A quantum dot of 19 unit cubes in three layers

Layer 1:
A B ·
C D ·
E F ·

Layer 2:
G H ·
I J ·
K L ·

Layer 3:
· M N
O P Q
R S ·

Layers are stacked along z, with x to the right and y up the page. Bound the lowest eigenvalue λ of the continuum −∇² in the union of A to S, with ψ = 0 on its surface. Then bound the probabilities of some well-occupied cubes.

Bounds, including those on probabilities, are rounded outwards (lower ones down, upper ones up). Gaps and the probabilities' ranges come from the printed bounds.

Enlarging the dot lowers λ, so the enclosing 3×3×3 box gives λ ≥ π²(1/9 + 1/9 + 1/9) ≥ 3.289. The ball of the same volume 19, with a radius just under 1.6554, lies lower too (Faber–Krahn), so λ ≥ π²/1.6554² ≥ 3.601. Along a wall-to-wall chord of length ℓ, the kinetic energy is at least π²/ℓ² per unit probability. Summed over the axis-parallel chords through a point, 1/ℓ² is 1/9 + 1/9 + 1/9 = 1/3 in P; 1/9 + 1/9 + 1/4 = 17/36 in B, C, D, E, F, H, I, J, K, L, M, O and S; 1/9 + 1/4 + 1/4 = 11/18 in A, G and R; 1/9 + 1/4 + 1 = 49/36 in Q; 1/4 + 1/4 + 1 = 3/2 in N. So λ ≥ π²/3 ≥ 3.289.

A plane section, which costs at least its own lowest level (certified separately), can replace two of the chords. Each cube then pays for its section and for the chord normal to it.

normal | sections and their lower bounds | a cheapest cube | λ ≥
x | BDFHJLMPS 2.19; ACEGIKOR 2.72; NQ 12.33 | P: 2.19 + π²/9 | 3.28
y | CDIJOPQ 3.47; EFKLRS 3.56; ABGHMN 4.66 | C: 3.47 + π²/9 | 4.56
z | ABCDEF, GHIJKL 3.56; MNOPQRS 3.68 | B: 3.56 + π²/9 | 4.65

The inscribed 2×3×2 box ABCDEFGHIJKL gives λ ≤ 11π²/18 ≤ 6.032. A better trial state mixes the normalized ground states of three boxes, each extended by zero: u₁ on ABCDEFGHIJKL (2×3×2, level 6.032), u₂ on CDEFIJKLOPRS (2×2×3, level 6.032) and u₃ on BDFHJLMPS (1×3×3, level 12.07). Where they overlap, (∫uᵢuⱼ, ∫∇uᵢ·∇uⱼ) is (0.656, 3.06) for u₁u₂; (0.486, 2.27) for u₁u₃ and u₂u₃. These are rounded to the safe side, and ψ = 10u₁ + 10u₂ + u₃ has ∫ψ² ≥ 351.64 and ∫|∇ψ|² ≤ 1921.27, so λ ≤ 5.464.

Hersch's method gives each shared face its own number p, and adds p∫ψ² over that face to the energy on one side and −p∫ψ² on the other, which changes nothing in total. Each cube then separates into intervals with these Robin coefficients at their ends (∞ at walls), and λ is at least the lowest cube's level. The table gives each interval's two coefficients and its ground state, with rounded constants and coordinates measured within the cube, and adds up the exact levels, each rounded down.

cube | x ends: ground state | y | z | level ≥
A | (∞, 0): sin(πx/2) | (−0.5, ∞): sin(1.17(1−y)) | (∞, −0.6): sin(1.05z) | 2.46 + 1.35 + 1.10 = 4.91
B | (0, ∞): cos(πx/2) | (−0.6, ∞): sin(1.05(1−y)) | (∞, −0.5): sin(1.17z) | 2.46 + 1.10 + 1.35 = 4.91
C | (∞, 0): sin(πx/2) | (0.6, 0.5): cos(1.00y − 0.54) | (∞, −0.5): sin(1.17z) | 2.46 + 1.00 + 1.35 = 4.81
D | (0, ∞): cos(πx/2) | (0.5, 0.6): cos(1.00y − 0.46) | (∞, −0.5): sin(1.17z) | 2.46 + 1.00 + 1.35 = 4.81
E | (∞, 0): sin(πx/2) | (∞, −0.6): sin(1.05y) | (∞, −0.5): sin(1.17z) | 2.46 + 1.10 + 1.35 = 4.91
F | (0, ∞): cos(πx/2) | (∞, −0.5): sin(1.17y) | (∞, −0.6): sin(1.05z) | 2.46 + 1.35 + 1.10 = 4.91
G | (∞, −0.5): sin(1.17x) | (−1, ∞): (1−y) | (0.6, ∞): sin(1.88(1−z)) | 1.35 + 3.53 = 4.88
H | (0.5, ∞): sin(1.84(1−x)) | (−0.9, ∞): sin(0.542(1−y)) | (0.5, 0.9): cos(1.11z − 0.42) | 3.37 + 0.29 + 1.22 = 4.88
I | (∞, −0.1): sin(1.50x) | (0.5, 1): cos(1.14y − 0.41) | (0.5, 1): cos(1.14z − 0.41) | 2.26 + 1.29 + 1.29 = 4.84
J | (0.1, ∞): sin(1.63(1−x)) | (0.5, 0.9): cos(1.11y − 0.42) | (0.5, 0.5): cos(0.960z − 0.48) | 2.66 + 1.22 + 0.92 = 4.80
K | (∞, 0): sin(πx/2) | (∞, −0.5): sin(1.17y) | (0.5, 0.6): cos(1.00z − 0.46) | 2.46 + 1.35 + 1.00 = 4.81
L | (0, ∞): cos(πx/2) | (∞, −0.5): sin(1.17y) | (0.6, 0.5): cos(1.00z − 0.54) | 2.46 + 1.35 + 1.00 = 4.81
M | (∞, 2.5): sin(2.38x) | (−1.3, ∞): sinh(0.978(1−y)) | (−0.9, ∞): sin(0.542(1−z)) | 5.66 − 0.96 + 0.29 = 4.99
N | (−2.5, ∞): sinh(2.46(1−x)) | (−0.6, ∞): sin(1.05(1−y)) | (∞, ∞): sin(πz) | −6.08 + 1.10 + 9.86 = 4.88
O | (∞, −0.4): sin(1.26x) | (0.5, ∞): sin(1.84(1−y)) | (−1, ∞): (1−z) | 1.59 + 3.37 = 4.96
P | (0.4, 2.9): sin(1.40(1−x) + 0.45) | (0.6, 1.3): cos(1.25y − 0.45) | (−0.5, ∞): sin(1.17(1−z)) | 1.95 + 1.56 + 1.35 = 4.86
Q | (−2.9, ∞): sinh(2.88(1−x)) | (∞, 0.6): sin(1.88y) | (∞, ∞): sin(πz) | −8.31 + 3.53 + 9.86 = 5.08
R | (∞, 0): sin(πx/2) | (∞, −0.5): sin(1.17y) | (−0.6, ∞): sin(1.05(1−z)) | 2.46 + 1.35 + 1.10 = 4.91
S | (0, ∞): cos(πx/2) | (∞, −0.6): sin(1.05y) | (−0.5, ∞): sin(1.17(1−z)) | 2.46 + 1.10 + 1.35 = 4.91

Hence λ ≥ 4.80, set by J, which beats the planes' 4.65. Subdividing tightens this. Each row below uses the optimal p on its grid for the lower bound, and Rayleigh–Ritz with piecewise triquadratic functions for the upper one. Graded parts grow as 1:3:5 from both ends.

parts per side | numbers p | functions | lower | upper | gap/upper | time
1 | 33 | 73 | 4.86 | 5.11 | 4.9% | 20 ms
2 equal | 360 | 867 | 4.94 | 5.07 | 2.6% | 80 ms
4 equal | 3264 | 8263 | 4.994 | 5.050 | 1.1% | 1.2 s
4 graded | 3264 | 8263 | 5.007 | 5.046 | 0.77% | 1.4 s
6 graded | 11448 | 29483 | 5.024 | 5.044 | 0.40% | 21 s

Add a potential ±v where the ground state has probability P. As a trial state it gives λ(±v) ≤ λ ± vP, so with λ ≤ 5.044, Hersch's lower bounds on λ(+v) and λ(−v) confine P.

place | v | λ(+v) ≥ | λ(−v) ≥ | proved range of P | best trial state
J | 2 | 5.362 | 4.567 | 15.9% to 23.9% | 19.6%
I | 2 | 5.328 | 4.605 | 14.2% to 22.0% | 17.9%
L | 2 | 5.146 | 4.819 | 5.1% to 11.3% | 8.2%